Ising triangular-lattice fragment of seven spins with a mode that reaches one spin

With Pauli matrices X, Y, Z, and no cut-off on the quanta, whose energy is the unit,
H = h + a†a + gV(a + a†), g = 0.8,
h = 0.5(X₁ + X₂ + X₃ + X₄ + X₅ + X₆ + X₇) − 0.25(Z₁Z₂ + Z₂Z₃ + Z₂Z₆ + Z₃Z₄ + Z₃Z₅ + Z₃Z₆ + Z₄Z₅ + Z₆Z₇),
V = Z₁.
Enclose the lowest energy E.

Bounds are rounded outwards (lower ones down, upper ones up). Gaps come from the printed numbers.

h has the lowest level −3.8097. With |A|² = A†A, dropping |a + gV|² leaves h − 0.64V² ≥ −4.450, where
V² = 1.
The bound ignores the commutators
C = [h, V] = −iY₁,
D = [V, C] = −2X₁,
C†C = 1.

Eigenstates have ⟨[H, Va]⟩ = ⟨(C − V)a − gV²⟩ = 0. Adding cg times this and its adjoint turns the square into |a + g(1 − c)V − gcC|², and leaves h − g²[(1 + c²)V² − c(1 − c)D + c²C†C]. Its lowest level, a lower bound on E for any c, is at least −4.324 at c = 0.15, −4.307 at 0.2, −4.303 at 0.25, −4.312 at 0.3 and −4.367 at 0.4 (near the best of eleven values tried, 50 ms in all). For c = 0.25 the operator is
h − 0.68V² + 0.12D − 0.04C†C = −0.72 + 0.26X₁ + 0.5(X₂ + X₃ + X₄ + X₅ + X₆ + X₇) − 0.25(Z₁Z₂ + Z₂Z₃ + Z₂Z₆ + Z₃Z₄ + Z₃Z₅ + Z₃Z₆ + Z₄Z₅ + Z₆Z₇).

The adiabatic bound works with the coordinate q = (a + a†)/2 instead. The zero-point energy of an oscillator of frequency κ gives a†a ≥ (1 − κ²)q² − (1 − κ)/2, and what is left can be minimized at each q. The lowest level of h + 1.6qV is concave in q, so it lies above its chords, and its slope is at most 1.6 in size. At q = 0, ±0.2, …, ±1 it is at least −3.81, −3.918, −4.152, −4.431, −4.727, −5.031. With κ = 0.35 the worst piece is −3.511 − 1.52q + 0.8775q² − 0.325, at q ≈ 0.866, so E ≥ −4.495. A finer grid gives −4.493 at κ = 0.35, and a coherent state at q = 0.75 gives E ≤ −4.088.

Ritz gives −4.100 with 1 quantum, −4.178 with 2 and −4.20558 with 4. From below, E ≥ x if every 128×128 pivot Fₙ = h + n − x − (n + 1)g²VFₙ₊₁⁻¹V is positive, where a completed square shows Fₙ ≥ n/2 for large n. With that and Ritz at 16 quanta, E is in [−4.2064214, −4.2064213] (0.3 s). Relative to the shift from h's level (≈ 0.397) the gaps are 61% (square), 24% (commutator) and 72% (adiabatic).

uncertified means | h | D
lowest level at c = 0 | −3.81 | 1.92
at c = 0.25 | −3.80 | 1.84
Ritz state, with ⟨a†a⟩ ≈ 0.36 | −3.64 | 1.18

As g varies, with the lower bounds on the left:
g | square | commutator (c) | adiabatic (κ) | E | coherent state
0.2 | −3.850 | −3.841 (0.25) | −3.860 (0.92) | [−3.831, −3.830] | −3.809
0.4 | −3.970 | −3.933 (0.25) | −3.993 (0.7) | [−3.897, −3.896] | −3.809
0.6 | −4.170 | −4.087 (0.25) | −4.206 (0.5) | [−4.017, −4.016] | −3.869
0.8 | −4.450 | −4.303 (0.25) | −4.493 (0.35) | [−4.207, −4.206] | −4.088
1.2 | −5.250 | −4.946 (0.2) | −5.299 (0.15) | [−4.874, −4.873] | −4.840
1.6 | −6.370 | −6.002 (0.1) | −6.420 (0.1) | [−5.949, −5.948] | −5.942